Three-index conditions on a few orbitals: triplet NiNH, (12e, 8o)

The model geometry, chosen for the triplet, is Cs, with these bond lengths in Å: Ni–N 1.64; N–H 1.04. Angle: H–N–Ni 134°. H is the Coulomb Hamiltonian of 12 electrons in the 8 natural orbitals of a ³A″ CASSCF/cc-pVDZ solution, with 12 inner orbitals (10 a′, 2 a″) kept full. This finite model is defined by its integrals in double precision, and its lower bounds say nothing about the continuum.

Orbitals (Cs labels; main atomic weights):
1 (a′), 2 (a″), 3 (a′): Ni 3d
4 (a″): π(Ni–N); N 2p 71%, Ni 3d 26%
5 (a′): mixed; N 2p 52%, Ni 3d 38%
6 (a″): π*(Ni–N); Ni 3d 80%, N 2p 18%
7 (a′): on Ni; Ni 4s 50%, Ni 3d 37%
8 (a′): σ*(Ni–N); N 2p 42%, Ni 3d 28%

The determinant Φ with occupations |22222110⟩ and unpaired spins up lies at −1561.6734 hartree. E is H's lowest triplet eigenvalue, in millihartree (mEh) from there, and −E will be called the correlation energy. On which orbitals must T1 and T2′ be imposed to mend the DQG lower bound?

Energy bounds are rounded outwards (lower ones down, upper ones up). The gaps and percentages that follow come from the printed numbers.

⟨H⟩ is linear in the one- and two-electron density matrices (the moments), so its minimum under conditions that every state obeys is a lower bound, here certified in interval arithmetic. The minimizing moments are called the optimum. With annihilators a, occupations n = a†a and their total N, ⟨B†B⟩ ≥ 0 for any linear combination B of monomials aa (D), a†a† (Q) or a†a (G). For aaa (T1) or a†aa (T2), the three-electron terms cancel in ⟨B†B + BB†⟩ ≥ 0. T2′ is ⟨B†B + CC†⟩ ≥ 0, where C is of type a†aa and B adds single annihilators to it. The moments are averaged over the triplet (Ψ's below, too), and obey the sum rules ⟨S²⟩ = 2 and ⟨X(N − 12)⟩ = 0 for X = 1 or a†a.

Full CI (195 ³A″ functions) gives a state Ψ with the leading weights |22222110⟩ 0.670, |22221111⟩ 0.083, |22220112⟩ 0.075, |22211211⟩ 0.029, |22112220⟩ 0.016, |22220121⟩ 0.012 and occupations 1.978, 1.956, 1.914, 1.910, 1.657, 1.128, 1.052, 0.405. Another triplet lies only about 13 mEh higher, so an optimum may resemble a mixture of states more than Ψ. Ψ proves E ≤ −153.02 and is numerically exact, so a lower bound's gap to that is its own slack. DQG gives E ≥ −178.6 in 0.7 s, a gap of 25.58 mEh, or 17% of the correlation energy.

Restricted to k orbitals, T1 and T2′ are matrices with one row for each operator, or k(2k² − k + 1) spin-adapted rows. The DQG optimum, with (uncertified) occupations 1.951, 1.922, 1.894, 1.780, 1.728, 1.068, 1.171, 0.486, violates them by over 10⁻⁵ on 1 of the 28 pairs, 17 of the 56 triples and 43 of the 70 quadruples of orbitals. An eigenvalue is the least value of a condition's mean square over B with coefficients of norm 1. Each line below adds the conditions on one of the most violated sets to DQG, or on all sets of a size at once, as separate matrices.
orbitals | rows | lowest eigenvalue | E ≥ | DQG gap closed
{5,7} | 14 | −0.0026 | −178.6 | 0%
{5,7,8} | 48 | −0.054 | −177.6 | 3.9%
{6,7,8} | 48 | −0.046 | −178.1 | 2.0%
{1,7,8} | 48 | −0.031 | −178.4 | 0.8%
{3,5,7,8} | 116 | −0.064 | −176.6 | 7.8%
{5,6,7,8} | 116 | −0.059 | −176.8 | 7.0%
{1,5,7,8} | 116 | −0.056 | −177.4 | 4.7%
{2,5,7,8} | 116 | −0.055 | −177.5 | 4.3%
all pairs | 392 | – | −178.6 | 0%
all triples | 2688 | – | −177.0 | 6.3%
all quadruples | 8120 | – | −175.3 | 13%

Now grow the best of those quadruples, 3 [Ni 3d], 5 [mixed], 7 [on Ni] and 8 [σ*(Ni–N)], by adding each time the orbital that exposes the lowest eigenvalue. The DQG optimum violates T1 on the set. Take B₁ = a₇↓a₇↑a₅↑ and B₂ = a₈↓a₈↑a₅↑ (braces are anticommutators).
rounded mean of | Ψ | DQG
{B₁†, B₁} = n₅↑n₇↑n₇↓ + (1−n₅↑)(1−n₇↑)(1−n₇↓) = 1 − n₅↑ − n₇↑ − n₇↓ + n₅↑n₇↑ + n₅↑n₇↓ + n₇↑n₇↓ | 0.039 | 0.175
{B₂†, B₂} = n₅↑n₈↑n₈↓ + (1−n₅↑)(1−n₈↑)(1−n₈↓) | 0.021 | 0.059
{B₁†, B₂} = [n₅↑ + (1−n₅↑)]a†₇↑a†₇↓a₈↓a₈↑ = a†₇↑a†₇↓a₈↓a₈↑ | −0.010 | −0.120
In the last column the cross term's size exceeds the Cauchy–Schwarz limit √(0.175×0.059) = 0.102. For B = B₁ + 2B₂, ⟨B†B + BB†⟩ = 0.175 + 4×0.059 − 4×0.120 = −0.069, against 0.083 in Ψ. With 116 rows on {3,5,7,8} (0.8 s), E ≥ −176.6: 7.8% of the DQG gap is closed.

Adding orbital 1, 2, 4 or 6 would expose an eigenvalue of −0.015, −0.0022, −0.0094 or −0.050, so 6 [π*(Ni–N)] is next. The previous optimum violates T1 on the enlarged set. Take B₁ = a₇↓a₇↑a₅↑, B₂ = a₈↑a₅↓a₅↑, B₃ = a₆↓a₆↑a₅↑ and B₄ = a₈↓a₈↑a₅↑.
rounded mean of | Ψ | optimum
{B₁†, B₁} = n₅↑n₇↑n₇↓ + (1−n₅↑)(1−n₇↑)(1−n₇↓) = 1 − n₅↑ − n₇↑ − n₇↓ + n₅↑n₇↑ + n₅↑n₇↓ + n₇↑n₇↓ | 0.0388 | 0.1541
{B₂†, B₂} = n₅↑n₅↓n₈↑ + (1−n₅↑)(1−n₅↓)(1−n₈↑) | 0.0393 | 0.1188
{B₃†, B₃} = n₅↑n₆↑n₆↓ + (1−n₅↑)(1−n₆↑)(1−n₆↓) | 0.0894 | 0.0888
{B₄†, B₄} = n₅↑n₈↑n₈↓ + (1−n₅↑)(1−n₈↑)(1−n₈↓) | 0.0208 | 0.0436
{B₁†, B₂} = [n₅↑ + (1−n₅↑)]a†₇↑a†₇↓a₈↑a₅↓ = a†₇↑a†₇↓a₈↑a₅↓ | 0.0020 | 0.0135
{B₁†, B₃} = [n₅↑ + (1−n₅↑)]a†₇↑a†₇↓a₆↓a₆↑ = a†₇↑a†₇↓a₆↓a₆↑ | −0.0002 | −0.0098
{B₁†, B₄} = [n₅↑ + (1−n₅↑)]a†₇↑a†₇↓a₈↓a₈↑ = a†₇↑a†₇↓a₈↓a₈↑ | −0.0101 | −0.0694
{B₂†, B₃} = [n₅↑ + (1−n₅↑)]a†₅↓a†₈↑a₆↓a₆↑ = a†₅↓a†₈↑a₆↓a₆↑ | 0.0015 | −0.0011
{B₂†, B₄} = −[n₅↑n₈↑ − (1−n₅↑)(1−n₈↑)]a†₅↓a₈↓ = (1 − n₅↑ − n₈↑)a†₅↓a₈↓ | −0.0036 | 0.0115
{B₃†, B₄} = [n₅↑ + (1−n₅↑)]a†₆↑a†₆↓a₈↓a₈↑ = a†₆↑a†₆↓a₈↓a₈↑ | −0.0003 | −0.0270
For B = 3B₁ − B₂ + 2B₃ + 6B₄, the last column gives ⟨B†B + BB†⟩ = 9×0.1541 + 0.1188 + 4×0.0888 + 36×0.0436 − 6×0.0135 − 12×0.0098 − 36×0.0694 + 4×0.0011 − 12×0.0115 − 24×0.0270 = −0.0481, against 1.1469 in Ψ.
The previous optimum violates T2′ on the enlarged set. Take B₁ = a†₆↓a₈↑a₇↓, B₂ = a†₆↑a₈↑a₇↑ and B₃ = a†₆↓a₇↓a₇↑.
rounded mean of | Ψ | optimum
{B₁†, B₁} = (1−n₆↓)n₇↓n₈↑ + n₆↓(1−n₇↓)(1−n₈↑) = n₆↓ − n₆↓n₇↓ − n₆↓n₈↑ + n₇↓n₈↑ | 0.170 | 0.128
{B₂†, B₂} = (1−n₆↑)n₇↑n₈↑ + n₆↑(1−n₇↑)(1−n₈↑) | 0.159 | 0.102
{B₃†, B₃} = (1−n₆↓)n₇↑n₇↓ + n₆↓(1−n₇↑)(1−n₇↓) | 0.019 | 0.072
{B₁†, B₂} = −[n₈↑ + (1−n₈↑)]a†₆↑a†₇↓a₇↑a₆↓ = −a†₆↑a†₇↓a₇↑a₆↓ | −0.137 | −0.119
{B₁†, B₃} = −[(1−n₆↓)n₇↓ − n₆↓(1−n₇↓)]a†₈↑a₇↑ = (n₆↓ − n₇↓)a†₈↑a₇↑ | 0.019 | 0.048
{B₂†, B₃} = −[n₇↑ + (1−n₇↑)]a†₆↓a†₈↑a₇↓a₆↑ = −a†₆↓a†₈↑a₇↓a₆↑ | −0.013 | 0.011
For B = B₁ + B₂ − B₃, the last column gives ⟨B†B + BB†⟩ = 0.128 + 0.102 + 0.072 − 2×0.119 − 2×0.048 − 2×0.011 = −0.054, against 0.062 in Ψ. With 230 rows on {3,5,6,7,8} (1.2 s), E ≥ −175.7: 11% of the DQG gap is closed.

Adding orbital 1, 2 or 4 would expose an eigenvalue of −0.016, −0.011 or −0.045, so 4 [π(Ni–N)] is next. With 402 rows on {3,4,5,6,7,8} (2.1 s), E ≥ −171.82: 27% of the DQG gap is closed.

Adding orbital 1 or 2 would expose an eigenvalue of −0.033 or −0.035, so 2 [Ni 3d] is next. With 644 rows on {2,3,4,5,6,7,8} (4.5 s), E ≥ −168.10: 41% of the DQG gap is closed.

Orbital 1 [Ni 3d] comes last. With 968 rows on {1,2,3,4,5,6,7,8} (9.1 s), E ≥ −162.84: 62% of the DQG gap is closed, and 9.82 mEh (6.4% of the correlation energy) is left.

So 7 of the 8 orbitals, with 67% of the rows, bring 67% of what all 8 gain.